Building the Kantorovich potential of three electrons on 7 sites of a triangular lattice

A finite lattice model has three electrons, at most two per site. Along two unit vectors at 60°, the sites are A (2,0), B (0,1), C (1,1), D (2,1), E (0,2), F (1,2), G (2,2):

     A
  B C D
   E F G

The softened Coulomb pair energy 120/√(r² + 1) is rounded to w = 85, 60, 54, 42 at squared distances r² = 1, 3, 4, 7. A pair on one site has w = 120. The mean occupations are ρ = A 0.2, B 1.4, C 0.4, D 0.2, E 0.4, F 0.2, G 0.2. A plan is a mixture of configurations (lists of occupied sites) with these means, and V is the least mean repulsion of any plan. No quantum state with these occupations has less.

The pair energies are
    A   B   C   D   E   F   G
A 120  60  85  85  54  60  54
B     120  85  54  85  60  42
C         120  85  85  85  60
D             120  60  85  85
E                 120  85  54
F                     120  85
G                         120

Given any potential u on the sites, call a configuration's repulsion minus its sum of u its net energy. If c is the lowest of the 77 net energies, averaging gives V ≥ c + Σ u_i ρ_i. Start from the Hartree potential Σ_j w_ij ρ_j, rounded: u = A 203, B 279, C 264, D 209, E 252, F 222, G 173. The lowest is BDE, with c = 199 − 279 − 209 − 252 = −541, so V ≥ −541 + 758.4 = 217.4.

If every lowest configuration has at most k electrons in a set S, but ρ(S) > k, raising u on S by δ gains δ(ρ(S) − k), until a fuller configuration ties. Each step scans many sets for an S with a large gain. It lists the configurations that are lowest, then one that ties with them soonest and its present net energy.
1. S = G has ρ = 0.2 but gets none from BDE. BCG has 1 there, at 187 − 279 − 264 − 173 = −529, so δ = 12. Now u = (203, 279, 264, 209, 252, 222, 185), c = −541, V ≥ 219.8.
2. S = A has ρ = 0.2 but gets none from BCG, BDE. ABE has 1 there, at 199 − 203 − 279 − 252 = −535, so δ = 6. Now u = (209, 279, 264, 209, 252, 222, 185), c = −541, V ≥ 221.
3. S = B has ρ = 1.4 but gets 1 from ABE, BCG, BDE. BBF has 2 there, at 240 − 279 − 279 − 222 = −540, so δ = 1. Now u = (209, 280, 264, 209, 252, 222, 185), c = −542, V ≥ 221.4.
4. S = BCE has ρ = 2.2 but gets 2 from ABE, BBF, BCG, BDE. BCE has 3 there, at 255 − 280 − 264 − 252 = −541, so δ = 1. Now u = (209, 281, 265, 209, 253, 222, 185), c = −544, V ≥ 221.6.
5. S = ABCD has ρ = 2.2 but gets 2 from ABE, BBF, BCE, BCG, BDE. BBD has 3 there, at 228 − 281 − 281 − 209 = −543, so δ = 1. Now u = (210, 282, 266, 210, 253, 222, 185), c = −546, V ≥ 221.8.

The lowest configurations can now be mixed into ρ, and such a plan attains the bound:
probability | configuration | repulsion | sum of u
0.2 | ABE | 60 + 54 + 85 = 199 | 745
0.2 | BBD | 120 + 54 + 54 = 228 | 774
0.2 | BBF | 120 + 60 + 60 = 240 | 786
0.2 | BCE | 85 + 85 + 85 = 255 | 801
0.2 | BCG | 85 + 42 + 60 = 187 | 733
Hence V = 0.2·199 + 0.2·228 + 0.2·240 + 0.2·255 + 0.2·187 = 221.8, which is 157.48 below the mean field, ½Σ_ij w_ij ρ_i ρ_j = 379.28. Relative to that 157.48, the gap was 2.8% initially, 1.3% after step 1, 0.25% after step 3 and 0.13% after step 4.

An error in the potential leaves the bound valid, at this price:
change | a lowest configuration | change in c | change in Σ u_i ρ_i | loss
u_B + 5 | BBD | −10 | 7 | 3
u_B − 5 | ABE | 5 | −7 | 2
u_C + 5 | BCE | −5 | 2 | 3
u_C − 5 | ABE | 0 | −2 | 2
u_E + 5 | ABE | −5 | 2 | 3
u_E − 5 | BBD | 0 | −2 | 2
u_A + 5 | ABE | −5 | 1 | 4
u_A − 5 | BBD | 0 | −1 | 1